A one-dimensional cluster ABCD with contact forces

The real line holds one particle A of mass 2, one particle B of mass 4, one particle C of mass 1 and a fixed centre D. H = Σpᵢ²/2mᵢ + Σgᵢⱼδ(xᵢ − xⱼ) over six pairs (ħ = 1), where g(AB) = −4, g(AC) = −1, g(AD) = −4, g(BC) = −1, g(BD) = −4 and g(CD) = −1. Is ABCD stable, and where is the bottom E of its spectrum?

Decimal bounds, including those on the margin of stability, are rounded outwards (lower ones down, upper ones up). Percentages come from the printed bounds.

A pair of reduced mass μ has the cusp exp(−κ|x|), with κ = −μg: κ(AB) = 4 × 4/3 = 16/3, κ(AC) = 1 × 2/3 = 2/3, κ(AD) = 4 × 2 = 8, κ(BC) = 1 × 4/5 = 4/5, κ(BD) = 4 × 4 = 16 and κ(CD) = 1 × 1 = 1. So AB is bound at −½ × 16/3 × 4 = −32/3, AC is bound at −½ × 2/3 × 1 = −1/3, AD is bound at −½ × 8 × 4 = −16, BC is bound at −½ × 4/5 × 1 = −2/5, BD is bound at −½ × 16 × 4 = −32 and CD is bound at −½ × 1 × 1 = −1/2.

Share each particle's kinetic energy equally among its attractive pairs (three for A, three for B, three for C), which then have reduced masses μ(AB) = 4, μ(AC) = 2, μ(AD) = 6, μ(BC) = 12/5, μ(BD) = 12 and μ(CD) = 3. That gives E ≥ −Σμg²/2 = −1797/10 = −179.7000.

Barta: E is at least the least Hψ/ψ of any positive ψ. The product ψ of the six cusps cancels every δ, and decays in each gap at the rate a = Σκ of the pairs spanning it. With vᵢ = −∂ᵢ ln ψ/mᵢ, the twelve orderings up to reflection have
ordering | a | v | Hψ/ψ = −Σ½mv² | probability, rounded to sum to 1
ABCD | 14, 382/15, 25 | −7, −43/15, 7/15, 0 | −5899/90 | 0.0162
ABDC | 14, 382/15, 37/15 | −7, −43/15, 0, 37/15 | −6163/90 | 0.1646
ACBD | 14, 227/15, 25 | −7, −17/15, −37/15, 0 | −5563/90 | 0.0273
ACDB | 14, 227/15, 332/15 | −7, −17/15, 0, 83/15 | −9979/90 | 0.0309
ADBC | 14, 23, 37/15 | −7, 0, 77/15, 37/15 | −9427/90 | 0.1823
ADCB | 14, 23, 332/15 | −7, 0, 13/15, 83/15 | −1991/18 | 0.0203
BACD | 332/15, 382/15, 25 | −83/15, −5/3, 7/15, 0 | −5771/90 | 0.0103
BADC | 332/15, 382/15, 37/15 | −83/15, −5/3, 0, 37/15 | −1207/18 | 0.1041
BCAD | 332/15, 23, 25 | −83/15, −13/15, −1, 0 | −1127/18 | 0.0114
BDAC | 332/15, 227/15, 37/15 | −83/15, 0, 19/3, 37/15 | −1879/18 | 0.1753
CABD | 37/15, 227/15, 25 | −37/15, −19/3, −37/15, 0 | −4979/90 | 0.1552
CBAD | 37/15, 23, 25 | −37/15, −77/15, −1, 0 | −5107/90 | 0.1021
The least value, in ACDB, proves E ≥ −9979/90 ≥ −110.8778. The probabilities go as 1/Πa, and averaging with their unrounded values gives E ≤ −79.8192.

The v need not be a gradient. Squaring ∂ᵢ + mᵢvᵢ proves E ≥ −max Σ½mv² whenever the separation speeds of two neighbours, before and after their exchange, add up to at least −2g: 8 for AB, 2 for AC, 8 for AD, 2 for BC, 8 for BD and 2 for CD. The centre D keeps v = 0. The optimum rounds to this, with v reversed and negated in mirror images.
ordering | v | Σ½mv²
ABCD | −7.62, −3.41, 0.6, 0 | 81.5006
ABDC | −7.48, −3.33, 0, 2.6 | 81.5082
ACBD | −7.57, −1.41, −3.42, 0 | 81.69175
ACDB | −6.25, −1.12, 0, 4.58 | 81.6425
ADBC | −5.88, 0, 4.67, 2.6 | 81.5722
ADCB | −5.67, 0, 0.88, 4.95 | 81.5411
BACD | −6.16, −2.37, 0.64, 0 | 81.7129
BADC | −6.06, −2.21, 0, 2.64 | 81.8161
BCAD | −6.13, −1.32, −2.33, 0 | 81.4539
BDAC | −4.71, 0, 5.79, 2.66 | 81.4301
CABD | −3.24, −7.4, −3.29, 0 | 81.657
CBAD | −3.2, −6.01, −2.12, 0 | 81.8546
In ADBC, for instance, AD has 5.88 + 2.12 = 8 with DABC, DB has 4.67 + 3.33 = 8 with ABDC and BC has −2.07 + 4.07 = 2 with ADCB. Hence E ≥ −81.8546.

For an upper bound, let the rate in a gap depend freely on the two groups that it separates: a = 13.4 for A–BCD, 21.4 for B–ACD, 2.7 for C–ABD, 27.4 for D–ABC, 26.6 for AB–CD, 15.2 for AC–BD and 23 for AD–BC.
ordering | probability | v | Σ½mv² | contacts Σga
ABCD | 0.0162 | −6.7, −3.3, −0.8, 0 | 66.99 | −53.6 − 26.6 − 27.4 = −107.6
ABDC | 0.1647 | −6.7, −3.3, 0, 2.7 | 70.32 | −53.6 − 106.4 − 2.7 = −162.7
ACBD | 0.0284 | −6.7, −1.8, −3.05, 0 | 65.12 | −13.4 − 15.2 − 109.6 = −138.2
ACDB | 0.0364 | −6.7, −1.8, 0, 5.35 | 103.8 | −13.4 − 15.2 − 85.6 = −114.2
ADBC | 0.1905 | −6.7, 0, 5.075, 2.7 | 100.0 | −53.6 − 92 − 2.7 = −148.3
ADCB | 0.0240 | −6.7, 0, 1.6, 5.35 | 103.4 | −53.6 − 23 − 21.4 = −98
BACD | 0.0102 | −5.35, −2.6, −0.8, 0 | 64.33 | −85.6 − 26.6 − 27.4 = −139.6
BADC | 0.1031 | −5.35, −2.6, 0, 2.7 | 67.65 | −85.6 − 106.4 − 2.7 = −194.7
BCAD | 0.0118 | −5.35, −1.6, −2.2, 0 | 63.37 | −21.4 − 23 − 109.6 = −154
BDAC | 0.1805 | −5.35, 0, 6.25, 2.7 | 99.95 | −85.6 − 60.8 − 2.7 = −149.1
CABD | 0.1410 | −2.7, −6.25, −3.05, 0 | 61.31 | −2.7 − 60.8 − 109.6 = −173.1
CBAD | 0.0932 | −2.7, −5.075, −2.2, 0 | 60.00 | −2.7 − 92 − 109.6 = −204.3
The unrounded entries give E ≤ −80.4069, and sums of 3, 8 and 24 such functions give −80.5707, −80.8393 and −80.9309 (1.1 s).

Against E ≤ −80.9309, relative gaps are 122% for shared kinetic energy, 37% for Barta and 0.82% for the unrounded v, whose bound is −81.5947 (30 ms). Uncertified, the optimum's multipliers (and the trial state) give probability 0.213 (0.200) to ADBC, 0.199 (0.188) to BDAC and 0.160 (0.163) to ABDC, the trial state's three likeliest orderings, while ⟨δ⟩ is 9.57 (9.36) for AB, 2.37 (2.29) for AC, 11.30 (11.26) for AD, 2.46 (2.40) for BC, 18.09 (18.10) for BD and 2.51 (2.49) for CD.

The same bound on the fragments gives thresholds of at least −77.6909 for C + ABD, at least −33.8802 for A + BCD, −97/3 for AC + BD, at least −17.7734 for B + ACD, −82/5 for AD + BC, at least −12.1552 for D + ABC and −67/6 for AB + CD. So ABCD is stable, by at least 3.2400, or about 4.0% of |E|.